A particle in a wavy disc with the harmonics 1 and 4

A hard wall follows (1.5ρ cos t, ρ sin t), with ρ = 1 + 0.2 cos t + 0.1 cos 4t. Bound the lowest eigenvalue λ of the continuum −∇² inside.

Bounds, including those on the sums u and v, are rounded outwards (lower ones down, upper ones up). Percentages come from the printed bounds.

The area is 1.5375π, so Faber–Krahn gives λ ≥ 3.761. In polar coordinates, these two sums solve −∇²ψ = k²ψ exactly, for k = 1.98 and 2.09:

u = J₀(1.98r) + 0.39 J₁(1.98r) cos θ + 0.43 J₂(1.98r) cos 2θ + 0.09 J₃(1.98r) cos 3θ + 1.6 J₄(1.98r) cos 4θ
v = J₀(2.09r) + 0.51 J₁(2.09r) cos θ + 0.27 J₂(2.09r) cos 2θ + 0.18 J₃(2.09r) cos 3θ + 0.9 J₄(2.09r) cos 4θ

Along the part of the wall that symmetry doesn't repeat, with each term rounded to three decimals and left out if that gives zero:

t | r, θ | u on the wall | v on the wall
0° | 1.950, 0.0° | −0.403 − 0.005 + 0.170 + 0.038 + 0.416 = 0.216 | −0.391 − 0.048 + 0.093 + 0.078 + 0.263 = −0.005
15° | 1.830, 10.1° | −0.394 + 0.033 + 0.178 + 0.031 + 0.272 = 0.120 | −0.403 + 0.002 + 0.102 + 0.065 + 0.174 = −0.060
30° | 1.563, 21.1° | −0.291 + 0.110 + 0.155 + 0.013 + 0.023 = 0.010 | −0.337 + 0.111 + 0.096 + 0.029 + 0.015 = −0.086
45° | 1.328, 33.7° | −0.110 + 0.150 + 0.076 − 0.004 − 0.098 = 0.014 | −0.175 + 0.177 + 0.049 − 0.009 − 0.066 = −0.024
60° | 1.203, 49.1° | 0.012 + 0.134 − 0.026 − 0.015 − 0.096 = 0.009 | −0.055 + 0.165 − 0.017 − 0.033 − 0.065 = −0.005
75° | 1.147, 68.1° | 0.071 + 0.079 − 0.127 − 0.014 + 0.004 = 0.013 | 0.004 + 0.099 − 0.084 − 0.032 + 0.002 = −0.011
90° | 1.100, 90.0° | 0.123 − 0.168 + 0.074 = 0.029 | 0.056 − 0.112 + 0.050 = −0.006
105° | 1.039, 111.9° | 0.191 − 0.083 − 0.113 + 0.011 + 0.003 = 0.009 | 0.126 − 0.106 − 0.076 + 0.026 + 0.002 = −0.028
120° | 0.974, 130.9° | 0.265 − 0.148 − 0.021 + 0.009 − 0.046 = 0.059 | 0.204 − 0.192 − 0.014 + 0.020 − 0.031 = −0.013
135° | 0.967, 146.3° | 0.273 − 0.188 + 0.055 + 0.002 − 0.033 = 0.109 | 0.212 − 0.244 + 0.037 + 0.005 − 0.022 = −0.012
150° | 1.081, 158.9° | 0.143 − 0.205 + 0.122 − 0.006 + 0.007 = 0.061 | 0.077 − 0.260 + 0.081 − 0.014 + 0.005 = −0.111
165° | 1.261, 169.9° | −0.047 − 0.191 + 0.180 − 0.017 + 0.089 = 0.014 | −0.113 − 0.231 + 0.117 − 0.038 + 0.060 = −0.205
180° | 1.350, 180.0° | −0.130 − 0.175 + 0.201 − 0.022 + 0.147 = 0.021 | −0.194 − 0.205 + 0.129 − 0.050 + 0.098 = −0.222

A fine grid with a bound on the second derivative proves u ≥ 0.0044 and v ≤ −0.0022 on the whole wall. As v(0) = 1, a nodal domain of v lies inside, so λ ≤ 2.09² = 4.3681. If u were negative somewhere inside, that nodal domain would have the level 1.98², and so by Faber–Krahn an area of at least 1.475π. For r ≤ 0.3, |Jₘ(x)| ≤ (x/2)ᵐ/m! gives u ≥ J₀(0.594) − 0.136 > 0. The remaining area 1.4475π is too small. So u is positive, and by Barta λ ≥ 1.98² = 3.9204. Linear programs for the coefficients, which must leave a margin for the gaps in the grid, give:

highest order | lower | upper | gap/upper | time
0 | 1.52 | none found | – | 0.2 s
1 | 2.05 | 4.91 | 58% | 0.2 s
2 | 3.21 | 4.80 | 33% | 0.3 s
4 | 3.96 | 4.35 | 9.0% | 0.7 s
7 | 4.07 | 4.23 | 3.8% | 0.8 s
11 | 4.105 | 4.184 | 1.9% | 1.0 s
17 | 4.116 | 4.172 | 1.3% | 1.4 s

The best lower bound, 4.116, beats Faber–Krahn by 9.4%.